SU(4) electrons at fillings 1/3, 3/5 and 11/10 of the n = 2 Landau level, with bare Coulomb repulsion

Electrons with four degenerate flavours on the infinite plane are confined to the n = 2 Landau level, with ν particles per flux quantum. Lengths are in magnetic lengths ℓ, and energies in e²/ℓ. The pair potential is v(r) = 1/r, with transform v̂(k) = 2π/k. The level's form factor is F = 1 − x + (1/8)x², with x = k². We bound ε, the least interaction energy per particle less the uniform mean field, over all flavour states, in this projected model.

Bounds are rounded outwards: lower ones and their terms down, and upper ones (the trial states' energies) up. Gaps and percentages come from the printed numbers.

The guiding centres Rⱼ have a structure factor s = ⟨|Σⱼ exp(ik·Rⱼ)|²⟩/N ≥ 0, averaged over angles and without the mean density's peak. Write x = k² and [f] = ∫s f exp(−x/2) dx. A particle has on average aₘ = 2ν − 2(−1)ᵐ + [Lₘ] ≥ 0 partners of relative angular momentum m, with Laguerre's Lₘ(x). Swapping a pair's flavours gives −(−1)ᵐ, so the SU(4) generators' structure factor, also nonnegative, has moments [Lₘ]′ = 15/2 − (5/4)aₘ for even m and −15/2 + (3/4)aₘ for odd m. With U = (1 − x + (1/8)x²)²/(2√x), ε = ε₀ + [U]/2, where ε₀ = −½∫U exp(−x/2) dx = −0.40146, rounded down. Since s ≥ 0, any W ≤ U has [W] ≤ [U], and any Y ≥ 0 has [Y] ≥ 0. A certificate is a W whose moment the constraints bound from below. Interval arithmetic proves each inequality for all x > 0.

ν = 1/3.
W = 0.075475L₀ + 0.0435L₂ + 0.0135L₃ + 0.0612L₄ + 0.0097L₅ = 0.203375 − 0.4208x + 0.5482x²/2 − 0.3553x³/6 + 0.1097x⁴/24 − 0.0097x⁵/120 ≤ U
Y = 0.0001L₀ ≥ 0

x | 0.5 | 1.2 | 2.5 | 4 | 6.2 | 9.5 | 14.3
U | 0.1996 | 0.0002 | 0.1634 | 0.2500 | 0.0313 | 1.255 | 19.88
W | 0.0544 | 0.0001 | 0.1099 | 0.2033 | 0.0313 | 1.147 | 19.87
Y | 0.0001 | 0.0001 | 0.0001 | 0.0001 | 0.0001 | 0.0001 | 0.0001

So [W] − [Y]′ = 0.3132 − 0.40675ν + 0.0756a₀ + 0.0435a₂ + 0.0135a₃ + 0.0612a₄ + 0.0097a₅, and ε ≥ −0.40146 + 0.08880 = −0.31266.

ν = 3/5.
W = 0.052375L₀ + 0.0339L₂ + 0.0513L₄ + 0.0051L₅ = 0.142675 − 0.2985x + 0.3927x²/2 − 0.2562x³/6 + 0.0768x⁴/24 − 0.0051x⁵/120 ≤ U
Y = 0.0001L₀ ≥ 0

x | 0.5 | 1.2 | 2.5 | 4 | 7.6 | 9.5 | 18.8
U | 0.1996 | 0.0002 | 0.1634 | 0.2500 | 0.0697 | 1.255 | 80.25
W | 0.0374 | −0.00004 | 0.0773 | 0.1332 | 0.0693 | 1.193 | 80.13
Y | 0.0001 | 0.0001 | 0.0001 | 0.0001 | 0.0001 | 0.0001 | 0.0001

So [W] − [Y]′ = 0.2642 − 0.28535ν + 0.0525a₀ + 0.0339a₂ + 0.0513a₄ + 0.0051a₅, and ε ≥ −0.40146 + 0.04649 = −0.35497.

ν = 11/10. No short certificate was found that gains much.

Upper bounds come from Hartree–Fock states with full flavours and one partly filled. Uniform occupation f of a flavour gives its particles fε₀.

State | ν = 1/3 | ν = 3/5 | ν = 11/10
uniform occupation | −0.1338 | −0.2408 | −0.3686
stripes | −0.2706 (period 6.2) | −0.3250 (period 6.2) | −0.3814 (period 7.1)
triangular Wigner crystal | −0.2559 | −0.3118 (of holes) | −0.3846
triangular crystal of 2-particle bubbles | −0.2807 | −0.3253 (of holes) | −0.3782
triangular crystal of 3-particle bubbles | −0.2745 | −0.3281 (of holes) | –
triangular crystal of 4-particle bubbles | −0.2499 | −0.3201 (of holes) | –

Optimized lower bounds follow, first from the pair constraints up to a given m, and last with one group of them left out.

Constraints | ν = 1/3 | ν = 3/5 | ν = 11/10 | Time
s ≥ 0 alone | −0.4015 | −0.4015 | −0.4015 | –
m ≤ 1 | −0.4015 | −0.4015 | −0.4015 | 0.1 s
m ≤ 3 | −0.4015 | −0.4015 | −0.4015 | 0.2 s
m ≤ 5 | −0.3122 | −0.3545 | −0.4015 | 0.09 s
m ≤ 7 | −0.3095 | −0.3545 | −0.4015 | 0.1 s
m ≤ 11 | −0.3095 | −0.3543 | −0.4015 | 0.2 s
m ≤ 15 | −0.3095 | −0.3543 | −0.4015 | 0.3 s
m ≤ 19 | −0.3095 | −0.3543 | −0.4015 | 0.2 s
m ≤ 18 without aₘ ≥ 0 | −0.4015 | −0.4015 | −0.4015 | –
m ≤ 19 without the flavour channel | −0.3095 | −0.3543 | −0.4015 | –

With gaps relative to the best trial energy:
At ν = 1/3, −0.3095 ≤ ε ≤ −0.2807 (10%); at maximal polarization, the pair constraints of the one partly filled flavour give ε ≥ −0.3088.
At ν = 3/5, −0.3543 ≤ ε ≤ −0.3281 (8.0%); at maximal polarization, the pair constraints of the one partly filled flavour give ε ≥ −0.3499.
At ν = 11/10, −0.4015 ≤ ε ≤ −0.3846 (4.4%); at maximal polarization, the pair constraints of the one partly filled flavour give ε ≥ −0.3853.

The first amplitudes at the relaxations' optima are uncertified, and 0 means under 0.0005. They're left out for ν = 11/10.

m | 0 | 1 | 2 | 3 | 4 | 5 | 6 | 7
pseudopotential Vₘ | 0.506 | 0.360 | 0.373 | 0.315 | 0.337 | 0.259 | 0.226 | 0.205
ν = 1/3: aₘ with pair constraints | 0 | 1.21 | 0 | 0 | 0 | 0 | 0 | 0
in the best trial state | 0 | 1.04 | 0 | 0.38 | 0 | 1.08 | 0 | 1.63
ν = 3/5: aₘ with pair constraints | 0 | 2.53 | 0 | 1.35 | 0 | 0 | 3.02 | 2.58
in the best trial state | 0 | 2.36 | 0 | 1.91 | 0 | 2.00 | 0 | 2.33